Completing the square for a Coulomb-plus-quartic potential in three dimensions

(a) A particle in three dimensions has H = −∇² + V with V = r⁴ + 4/r (ħ²/2m = 1). E₀ is its lowest energy. Bound E₀ from below by factorizing H, and from above by a trial state.
(b) E₀ is its lowest energy with angular momentum ℓ = 1. The rest is as in (a).
(c) E₀ is its lowest energy with angular momentum ℓ = 2. The rest is as in (a).

Bounds are rounded outwards (lower ones down, upper ones up). Gaps, and the percentages by which bounds miss, come from the rounded numbers as printed.

(a) The ground state has no node, so work among radial states. Here ∇²ψ = ψ″ + 2ψ′/r, with weight r².

For real W(r), integrating ‖ψ′ + Wψ‖² by parts gives H = A†A + U, with A = d/dr + W and U = V + div W − W², where div W = W′ + 2W/r (it is enough to treat ψ that vanish near r = 0). As A†A ≥ 0, E₀ ≥ inf U, and a number lies under U if the difference can be written with no negative term.

With W = ar², U = (1 − a²)r⁴ + 4ar + 4/r, and inf U is largest near a = 1.00. For W = r²,
  div W = 4r and W² = r⁴
  U = 4r + 4/r
  r(U − 8) = 4r² − 8r + 4 = 4(r − 1)² ≥ 0
so E₀ ≥ 8.

With W = br + a, U = r⁴ − b²r² − 2abr + 3b − a² + (2a + 4)/r, and inf U is largest near a = −1.75 and b = 2.56. For W = 5r/2 − 17/10,
  div W = 15/2 − 17/(5r) and W² = 25r²/4 − 17r/2 + 289/100
  U = r⁴ − 25r²/4 + 17r/2 + 461/100 + 3/(5r)
  r(U − 67/8) = r⁵ − 25r³/4 + 17r²/2 − 753r/200 + 3/5 = (r − 6/5)²[(r − 1/3)²(r + 46/15) + r/300 + 481/6750] + 3r/1000 + 21/3125 ≥ 0
so E₀ ≥ 67/8 > 8.37.

With W = kr² + br + a, U = (1 − k²)r⁴ − 2bkr³ − (2ak + b²)r² + (4k − 2ab)r + 3b − a² + (2a + 4)/r, and inf U is largest near a = −1.30, b = 1.65 and k = 0.507. For W = 13r²/25 + 41r/25 − 13/10,
  div W = 52r/25 + 123/25 − 13/(5r) and W² = 169r⁴/625 + 1066r³/625 + 836r²/625 − 533r/125 + 169/100
  U = 456r⁴/625 − 1066r³/625 − 836r²/625 + 793r/125 + 323/100 + 7/(5r)
  r(U − 43/5) = 456r⁵/625 − 1066r⁴/625 − 836r³/625 + 793r²/125 − 537r/100 + 7/5 = (r − 2/3)²[(r − 3/2)²(456r/625 + 79574/73125) + (26896/73125)(r − 453/328)²] + r²/900 + 193r/67500 ≥ 0
so E₀ ≥ 43/5 = 8.6.

Upper bound. The mean energy of any trial state is at least E₀. The state ψ = e^(−a²r²/2) has ⟨rⁿ⁺²⟩/⟨rⁿ⟩ = (n + 3)/(2a²) and ⟨r⟩ = 2/(√π·a), and kinetic energy 3a²/2. So ⟨H⟩ = 3a²/2 + 15/(4a⁴) + 8a/√π, which has a minimum near a = 1.14, and a = 5/4 gives E₀ ≤ 75/32 + 192/125 + 10/√π < 9.53.

So 8.60 ≤ E₀ ≤ 9.53, a gap of 25% of the zero-point energy (3.68). Numerically (uncertified) E₀ ≈ 8.683. On the same scale the lower bounds 8.00, 8.37 and 8.60 miss it by 19%, 8.5% and 2.3%, and the upper by 23%. In the numerical state, and for the last W, ⟨A†A⟩ makes up 3% of E₀ − 43/5 and ⟨U − 43/5⟩ the other 97%.

(b) Writing ψ = rYf(r), with Y a spherical harmonic, makes f a radial function in 5 dimensions, with ∇²f = f″ + 4f′/r and weight r⁴.

For real W(r), integrating ‖f′ + Wf‖² by parts gives H = A†A + U, with A = d/dr + W and U = V + div W − W², where div W = W′ + 4W/r (it is enough to treat f that vanish near r = 0).

With W = ar², U = (1 − a²)r⁴ + 6ar + 4/r, and inf U is largest near a = 1.00. For W = r²,
  div W = 6r and W² = r⁴
  U = 6r + 4/r
  r(U − 39/4) = 6r² − 39r/4 + 4 = 6(r − 13/16)² + 5/128 ≥ 0
so E₀ ≥ 39/4 = 9.75.

With W = br² + ar, U = (1 − b²)r⁴ − 2abr³ − a²r² + 6br + 5a + 4/r, and inf U is largest near a = 0.428 and b = 0.910. For W = 9r²/10 + 9r/20,
  div W = 27r/5 + 9/4 and W² = 81r⁴/100 + 81r³/100 + 81r²/400
  U = 19r⁴/100 − 81r³/100 − 81r²/400 + 27r/5 + 9/4 + 4/r
  r(U − 43/4) = 19r⁵/100 − 81r⁴/100 − 81r³/400 + 27r²/5 − 17r/2 + 4 = (r − 5/4)²[(r − 9/4)²(19r/100 + 383/800) + (33/800)(r − 7/4)²] + (1/32)(r − 37/64)² + 679/131072 ≥ 0
so E₀ ≥ 43/4 = 10.75.

Upper bound. The state f = e^(−a²r²/2) has ⟨rⁿ⁺²⟩/⟨rⁿ⟩ = (n + 5)/(2a²) and ⟨r⟩ = 8/(3√π·a), and kinetic energy 5a²/2. So ⟨H⟩ = 5a²/2 + 35/(4a⁴) + 16a/(3√π), which has a minimum near a = 1.30, and a = 4/3 gives E₀ ≤ 40/9 + 2835/1024 + 64/(9√π) < 11.23.

So 10.75 ≤ E₀ ≤ 11.23, a gap of 8.1% of the height above the bottom of the well (5.95). Numerically (uncertified) E₀ ≈ 10.945. On the same scale the lower bounds 9.75 and 10.75 miss it by 20% and 3.3%, and the upper by 4.8%. In the numerical state, and for the last W, ⟨A†A⟩ makes up 7% of E₀ − 43/4 and ⟨U − 43/4⟩ the other 93%.

(c) Writing ψ = r²Yf(r), with Y a spherical harmonic, makes f a radial function in 7 dimensions, with ∇²f = f″ + 6f′/r and weight r⁶.

For real W(r), integrating ‖f′ + Wf‖² by parts gives H = A†A + U, with A = d/dr + W and U = V + div W − W², where div W = W′ + 6W/r (it is enough to treat f that vanish near r = 0).

With W = ar, U = r⁴ − a²r² + 7a + 4/r, and inf U is largest near a = 1.79. For W = 5r/3,
  div W = 35/3 and W² = 25r²/9
  U = r⁴ − 25r²/9 + 35/3 + 4/r
  r(U − 64/5) = r⁵ − 25r³/9 − 17r/15 + 4 = r(r − 4/3)²(r² + 8r/3 + 23/9) + (56/27)(r − 11/8)² + 11r/405 + 17/216 ≥ 0
so E₀ ≥ 64/5 = 12.8.

Upper bound. The state f = e^(−a²r²/2) has ⟨rⁿ⁺²⟩/⟨rⁿ⟩ = (n + 7)/(2a²) and ⟨r⟩ = 16/(5√π·a), and kinetic energy 7a²/2. So ⟨H⟩ = 7a²/2 + 63/(4a⁴) + 64a/(15√π), which has a minimum near a = 1.39, and a = 4/3 gives E₀ ≤ 56/9 + 5103/1024 + 256/(45√π) < 14.42.

So 12.80 ≤ E₀ ≤ 14.42, a gap of 18% of the height above the bottom of the well (9.15). Numerically (uncertified) E₀ ≈ 14.145. On the same scale the lower bound misses it by 15%, and the upper by 3.0%. In the numerical state, ⟨A†A⟩ makes up 17% of E₀ − 64/5 and ⟨U − 64/5⟩ the other 83%.